Quantum free energy of a crystal with the L1₀ structure at T = 1/4

An infinite crystal has lattice vectors (1, 1, 0), (1, −1, 0) and (0, 0, 2), with A of mass 2 at (0, 0, 0) and B of mass 1 at (1, 0, 1). Each pair along a unit vector n has energy ½κ(n·(u − u′))² in its displacements, with κ = 3 at distance √2 and κ = 1 at distance 2. With ħ and Boltzmann's constant 1, bound W, the excess of the quantum over the classical free energy per mode.

Bounds are rounded outwards (lower ones down, upper ones up), and the gaps between them come from the printed numbers.

W is the mean of g = T ln(sinh y/y), y = 2√x, over the eigenvalues x = ω² of D, the matrix of force constants with each row divided by the mass of its site. As a sum of T ln(1 + x/ν²) over Matsubara frequencies ν, g(x) has derivatives of alternating sign. Since (a − b)² ≤ 2a² + 2b² for each spring, x is at most twice the highest ω² of one atom with the rest clamped, so x ≤ 28.

Site A has four springs of 3 to mass 2, eight springs of 3 to mass 1 and six springs of 1 to mass 2, so its own block of D has eigenvalues 7, 7, 7 and it adds to tr D² 3×7² + 4×9/4 + 8×9/2 + 6×1/4 = 387/2.
Site B has eight springs of 3 to mass 2, four springs of 3 to mass 1 and six springs of 1 to mass 1, so its own block of D has eigenvalues 14, 14, 14 and it adds to tr D² 3×14² + 8×9/2 + 4×9 + 6×1 = 666.

For k = 0, 1, …, the moments mₖ = ⟨xᵏ⟩ begin 1, 21/2, 573/4, 4545/2, 628099/16, 22827861/32, 428907819/32, 16516076661/64. The means of (28 − x)xᵏ begin 35/2, 603/4, 3477/2, 389981/16, 12345683/32, 210272289/32.

A Gauss, Radau or Lobatto rule replaces the spectrum by a few weighted nodes with the same moments up to order K, fixing none, one or both ends of x's range as nodes. The others are the roots of a polynomial that is orthogonal under the weight which vanishes at those ends. The rule integrates a Hermite interpolant of g, whose remainder has one sign, so rules with a node at 0 give lower bounds and the others upper bounds.
K = 1: Lobatto gives (5/8) g(0) + (3/8) g(28), so W ≥ 0.705.
   Gauss gives g(21/2), so W ≤ 0.980.
K = 2: Radau gives (44/191) g(0) + (147/191) g(191/14), so W ≥ 0.903.
   Radau gives 0.90273 g(603/70) + (132/1357) g(28) ≈ 0.76890 + 0.18313, so W ≤ 0.953.
K = 3: Lobatto gives 0.1581 g(0) + 0.7938 g(2318/201) + 0.04806 g(28) ≈ 0 + 0.830 + 0.090, so W ≥ 0.920.
   Gauss, from the roots of 176x² − 4098x + 17817, gives 0.5975 g(5.785) + 0.4025 g(17.50) ≈ 0.3804 + 0.5584, so W ≤ 0.939.
K = 4: Radau, from the roots of 71268x² − 1848626x + 9796109, gives 0.06071 g(0) + 0.6213 g(7.424) + 0.31798 g(18.515) ≈ 0 + 0.4754 + 0.4579, so W ≥ 0.9333.
   Radau, from the roots of 492684x² − 10525622x + 41726079, gives 0.531452 g(5.25863) + 0.45516 g(16.105) + 0.013386 g(28) ≈ 0.31489 + 0.59744 + 0.02520, so W ≤ 0.9376.
K = 5: Lobatto, from the roots of x² − 24.2126x + 117.544, gives 0.04420 g(0) + 0.5833 g(6.719) + 0.36640 g(17.493) + 0.006111 g(28) ≈ 0 + 0.4149 + 0.5082 + 0.0115, so W ≥ 0.9346.
   Gauss, from the roots of 7136124x³ − 248184558x² + 2449655357x − 6385785105, gives 0.35583 g(4.129) + 0.42085 g(11.067) + 0.22332 g(19.58) ≈ 0.1751 + 0.4277 + 0.3337, so W ≤ 0.9365.

Gaps are relative to the last row's midpoint, W ≈ 0.936, and some odd K are skipped.
K | W ≥ | W ≤ | gap/W
6 | 0.93559 | 0.93629 | 0.075%
7 | 0.93576 | 0.93611 | 0.037%
8 | 0.93592 | 0.93607 | 0.016%
10 | 0.935991 | 0.936021 | 0.0032%
12 | 0.9360041 | 0.9360108 | 0.00072%
These rules and 12 exact moments took 0.6 s. The Wigner–Kirkwood series begins 7/4 − 191/60 + 808/63 − 628099/9450 ≈ −55.07, with growing terms. At K = 8, knowing only x ≤ 56 gives W ≤ 0.93609, and having no ceiling W ≤ 0.93611, which multiply the gap by 1.1 and 1.3.

Doubling the mass of every B changes the moments to 1, 7, 117/2, 2197/4, 89257/16, …, and K = 12 then gives 0.7119229 ≤ W′ ≤ 0.7119236. The reduced isotopic partition-function ratio r per B has ln r = 6(W − W′)/T, so 5.37793 ≤ ln r ≤ 5.37811, where Bigeleisen and Mayer's first-order formula gives 14.0.